Casimir bounds for spins 2 and 5/2 on a strip of 10 edge-sharing triangles

Sites 1, 3, 5, 6, 7, 8, 10, 12 have spin s = 5/2; sites 2, 4, 9, 11 have spin s = 2. H = Σ J Sᵢ·Sⱼ over 21 bonds:
J = 3 on 2–4, 9–11
J = 2 on 1–3, 4–5, 5–7, 6–7, 6–8, 8–9, 10–12
J = 1 on 1–2, 2–3, 3–4, 3–5, 4–6, 5–6, 7–8, 7–9, 8–10, 9–10, 10–11, 11–12
Bound E₀, the lowest of its 1.0×10⁹ energies, by splitting H into solvable pieces.

Bounds, including those in the coupled state's steps, are rounded outwards (lower ones down, upper ones up). Gaps, the slack and its shares come from the printed numbers.

If H is a sum of pieces, E₀ is at least the sum of their lowest eigenvalues. S(A) sums the spins on the sites A, so S(A)² = Σ s(s+1) + 2Σ Sᵢ·Sⱼ. Two such spins of sizes a and b, coupled to c (written a ⊗ b → c), have S(A)·S(B) = [c(c+1) − a(a+1) − b(b+1)]/2. Images are under (1 12)(2 11)(3 10)(4 9)(5 8)(6 7).

Minimizing each bond, E₀ ≥ −8×2×(5/2 + 1) − 5×2×(5/2)×(5/2 + 1) − 2×3×2×(2 + 1) − 4×(5/2)×(5/2 + 1) − 2×2×2×(5/2 + 1) = −242.5. That would need S₅·S(3,4,6,7) = −3×8.75 − 7 = −33.25, below its minimum −26.25.

A star is a site with some of its neighbours. A linear program shares the couplings among stars:
  S₄·S(2,3,5,6) ≥ −2×(19/2 + 1) = −21; likewise S₉·S(7,8,10,11)
  S₂·S(1,3,4) ≥ −2×(7 + 1) = −16; likewise S₁₁·S(9,10,12)
  S₅·S(3,4,7) ≥ −(5/2)×(7 + 1) = −20; likewise S₈·S(6,9,10)
  S₆·S(5,7,8) ≥ −(5/2)×(15/2 + 1) = −21.25; likewise S₇·S(5,6,8)
  2 S₁·S₃ ≥ −2×(5/2)×(5/2 + 1) = −17.5; likewise S₁₀·S₁₂
  S₂·S₄ ≥ −2×(2 + 1) = −6; likewise S₉·S₁₁
Pairs in several pieces get their full J: 3×1 = 3 on 2–4; 2×1 = 2 on 4–5, 5–7, 6–7 (and pairs equivalent by symmetry). So E₀ ≥ −2×21 − 2×16 − 2×20 − 2×21.25 − 2×17.5 − 2×6 = −203.5. No weights do better: ⟨Sᵢ·Sⱼ⟩ = −5 on 1–2, 2–3, 3–4, 4–5, 4–6, 7–9, 8–9, 9–10, 10–11, 11–12; −8.75 on 1–3, 5–7, 6–8, 10–12; −6 on 2–4, 9–11; −6.25 on 3–5, 5–6, 6–7, 7–8, 8–10 obeys all such inequalities at this energy. But it makes S(5,6,7)² = 26.25 + 2×(−2×6.25 − 8.75) = −16.25, below its minimum 0.75.

Adding triangles:
  0.5 S(1,2,3)² ≥ 0; likewise S(10,11,12)²
  0.5 S(3,4,5)² ≥ 0; likewise S(8,9,10)²
  S₄·S(2,6) ≥ −2×(9/2 + 1) = −11; likewise S₉·S(7,11)
  S₅·S(4,7) ≥ −(5/2)×(9/2 + 1) = −13.75; likewise S₈·S(6,9)
  0.5 S(5,6,7)² ≥ 0.5×(1/2)×(3/2) = 0.375; likewise S(6,7,8)²
  S₁·S₃ ≥ −(5/2)×(5/2 + 1) = −8.75; likewise S₁₀·S₁₂
  2 S₂·S₄ ≥ −2×2×(2 + 1) = −12; likewise S₉·S₁₁
Pairs in several pieces get their full J: 2×1 = 2 on 1–3, 4–5, 5–7, 6–7; 2 + 1 = 3 on 2–4 (and pairs equivalent by symmetry). Subtract the squares' s(s+1) terms, 7×8.75 + 2×6 = 73.25. So E₀ ≥ −2×11 − 2×13.75 + 2×0.375 − 2×8.75 − 2×12 − 73.25 = −163.5. Bicliques such as S(1,4)·S(2,3) gain nothing.

S(A)², S(B)² and S(A)·S(B) commute, so mixed pieces are solvable too, bonded or not:
  S₂·S(1,3,4) + (1/3) S(1,3,4)² is least at 2 ⊗ 3 → 1: (−8) + (1/3)×12 = −4 [2 images]
  S₄·S(2,3,5) + (1/4) S(2,3,5)² is least at 2 ⊗ 4 → 2: (−10) + (1/4)×20 = −5 [2 images]
  S₄·S(2,5,6) + (3/50) S(2,5,6)² is least at 2 ⊗ 7 → 5: (−16) + (3/50)×56 = −316/25 [2 images]
  (6/5) S(5,8)·S(6,7) + (8/25) S(5,8)² + S(6,7)² is least at 5 ⊗ 3 → 2: (6/5)×(−18) + (8/25)×30 + 12 = 0
  −(1/2) S₂·S(3,5) + (1/4) S(3,5)² is least at 2 ⊗ 2 → 4: −(1/2)×4 + (1/4)×6 = −1/2 [2 images]
  −(2/3) S₄·S(1,3) + (2/3) S(1,3)² is least at 2 ⊗ 1 → 3: −(2/3)×2 + (2/3)×2 = 0 [2 images]
  −(8/25) S₅·S(6,8) + (2/5) S(6,8)² is least at 5/2 ⊗ 1 → 7/2: −(8/25)×(5/2) + (2/5)×2 = 0 [2 images]
  −(3/25) S₂·S₅ ≥ −(3/25)×2×(5/2) = −3/5; likewise S₈·S₁₁
  −(3/25) S₂·S₆ ≥ −(3/25)×2×(5/2) = −3/5; likewise S₇·S₁₁
Pairs in several pieces get their full J: 4/3 + 2/3 = 2 on 1–3; 2/3 − 2/3 = 0 on 1–4; 1 + 1/2 − 1/2 = 1 on 2–3; 3×1 = 3 on 2–4; 1/2 + 3/25 − 3/25 − 1/2 = 0 on 2–5; 3/25 − 3/25 = 0 on 2–6; 1 + 2/3 − 2/3 = 1 on 3–4; 2×1/2 = 1 on 3–5; 2×1 = 2 on 4–5; 6/5 + 3/25 − 8/25 = 1 on 5–6; 6/5 + 4/5 = 2 on 5–7; 16/25 − 2×8/25 = 0 on 5–8 (and pairs equivalent by symmetry). Subtract the squares' s(s+1) terms, (193/150)×6 + (262/25)×(35/4) = 4971/50. So E₀ ≥ −2×4 − 2×5 − 2×316/25 − 2×1/2 − 2×3/5 − 2×3/5 − 4971/50 = −1461/10.

Any state's mean energy bounds E₀ from above. A collinear state with 3, 4, 7, 8, 11, 12 down frustrates 1–2, 3–4, 5–6, 7–8, 9–10, 11–12 and gives −5×12.5 − 2×12 − 2×10 − 2×6.25 − 4×5 + 4×5 + 2×6.25 = −106.5. In a coupled state Sᵢ acts as gᵢS(A) (projection theorem), with g = 1 at first. Joining A to B adds the energy K times the product S(A)·S(B), where K = Σ J gᵢgⱼ over the bonds between them:
  Align S(2,5) to 9/2: g = 4/9 for s = 2 and 5/9 for s = 5/2.
  Align S(4,7) to 9/2: g = 4/9 for s = 2 and 5/9 for s = 5/2.
  Align S(8,11) to 9/2: g = 4/9 for s = 2 and 5/9 for s = 5/2.
  S₁₀ with S₁₂, 5/2 ⊗ 5/2 → 1: product (2 − 8.75 − 8.75)/2 = −7.75, K = 2, energy −15.5; g scales by 1/2 and 1/2.
  S₁ with S₃, 5/2 ⊗ 5/2 → 1: product (2 − 8.75 − 8.75)/2 = −7.75, K = 2, energy −15.5; g scales by 1/2 and 1/2.
  S(8,11) with S₉, 9/2 ⊗ 2 → 5/2: product (8.75 − 24.75 − 6)/2 = −11, K = 2×(5/9) + 3×(4/9) = 22/9, energy −242/9; g scales by (24.75 − 11)/8.75 = 11/7 and −4/7.
  S(8,9,11) with S(10,12), 5/2 ⊗ 1 → 3/2: product (3.75 − 8.75 − 2)/2 = −3.5, K = 1×(1/2)×(55/63) + 1×(−4/7)×(1/2) + 2×1×(1/2)×(44/63) = 107/126, energy −107/36; g scales by (8.75 − 3.5)/3.75 = 7/5 and −2/5.
  S₆ with S(8…12), 5/2 ⊗ 3/2 → 1: product (2 − 8.75 − 3.75)/2 = −5.25, K = 2×(11/9) = 22/9, energy −77/6; g scales by (8.75 − 5.25)/2 = 7/4 and −3/4.
  S(4,7) with S(6,8…12), 9/2 ⊗ 1 → 7/2: product (15.75 − 24.75 − 2)/2 = −5.5, K = 1×(4/9)×(7/4) + 2×(5/9)×(7/4) + 1×(−11/12)×(5/9) + 1×(5/9)×(3/5) = 275/108, energy −3025/216; g scales by (24.75 − 5.5)/15.75 = 11/9 and −2/9.
  S(1,3) with S(4,6…12), 1 ⊗ 7/2 → 9/2: product (24.75 − 2 − 15.75)/2 = 3.5, K = 1×(1/2)×(44/81) = 22/81, energy 77/81; g scales by (2 + 3.5)/24.75 = 2/9 and 7/9.
  S(1,3,4,6…12) with S(2,5), 9/2 ⊗ 9/2 → 0: product (0 − 24.75 − 24.75)/2 = −24.75, K = 2×1×(1/9)×(4/9) + 1×(1/9)×(5/9) + 3×(308/729)×(4/9) + 2×(308/729)×(5/9) + 1×(−49/162)×(5/9) + 2×(385/729)×(5/9) = 7051/4374, energy < −39.897.
So E₀ ≤ −2×15.5 − 242/9 − 107/36 − 77/6 − 3025/216 + 77/81 − 39.897 < −126.64, with S = 0.

method | certified E₀ | relative gap to −133.71
21 bonds | ≥ −242.50 | 81%
+ 98 stars | ≥ −203.50 | 52%
+ 10 triangles | ≥ −163.50 | 22%
+ 9 bicliques | ≥ −163.50 | 22%
17 pieces as above | ≥ −146.10 | 9.3%
best mixed pieces found on pairs, ≤ 6 connected sites, stars or bicliques (0.6 s) | ≥ −144.20 | 7.8%
SDP, ⟨O†O⟩ ≥ 0 for O linear in the spins (36 moments, <0.1 s) | ≥ −158.62 | 19%
SDP, O quadratic (1167 moments, 1 s) | ≥ −135.15 | 1.1%
collinear | ≤ −106.50 | 20%
coupled | ≤ −126.64 | 5.3%
matrix-product state (80 multiplets kept, S = 0, 2 s) | ≤ −133.71 | 0

Uncertified ⟨Sᵢ·Sⱼ⟩, averaged over images, in the matrix-product state (coupled state in brackets): −2.31 (−1.22) on 1–2, −7.80 (−7.75) on 1–3, 0.11 (−1.22) on 2–3, −5.09 (−4.77) on 2–4, 0.29 (0.98) on 3–4, −3.54 (−1.53) on 3–5, −4.92 (−5.96) on 4–5, −4.28 (−3.06) on 4–6, 4.53 (3.48) on 5–6, −7.46 (−6.84) on 5–7, −6.01 (−5.35) on 6–7. The last split's slack, −133.71 + 146.1 = 12.39, divides among its pieces by how far their means in that state (from unrounded correlations) exceed their minima:
piece | mean | minimum | share with images
S₄·S(2,3,5) + 0.25 S(2,3,5)² | −3.6 | −5 | 23%
S₄·S(2,5,6) + 0.06 S(2,5,6)² | −11.4 | −12.64 | 20%
−0.5 S₂·S(3,5) + 0.25 S(3,5)² | 0.59 | −0.5 | 18%
1.2 S(5,8)·S(6,7) + 0.32 S(5,8)² + S(6,7)² | 1.77 | 0 | 14%
−0.32 S₅·S(6,8) + 0.4 S(6,8)² | 0.72 | 0 | 12%
S₂·S(1,3,4) + (1/3) S(1,3,4)² | −3.52 | −4 | 8%
−0.12 S₂·S₅ | −0.47 | −0.6 | 2%
−(2/3) S₄·S(1,3) + (2/3) S(1,3)² | 0.12 | 0 | 2%
−0.12 S₂·S₆ | −0.48 | −0.6 | 2%
Rounding makes the shares total 101%.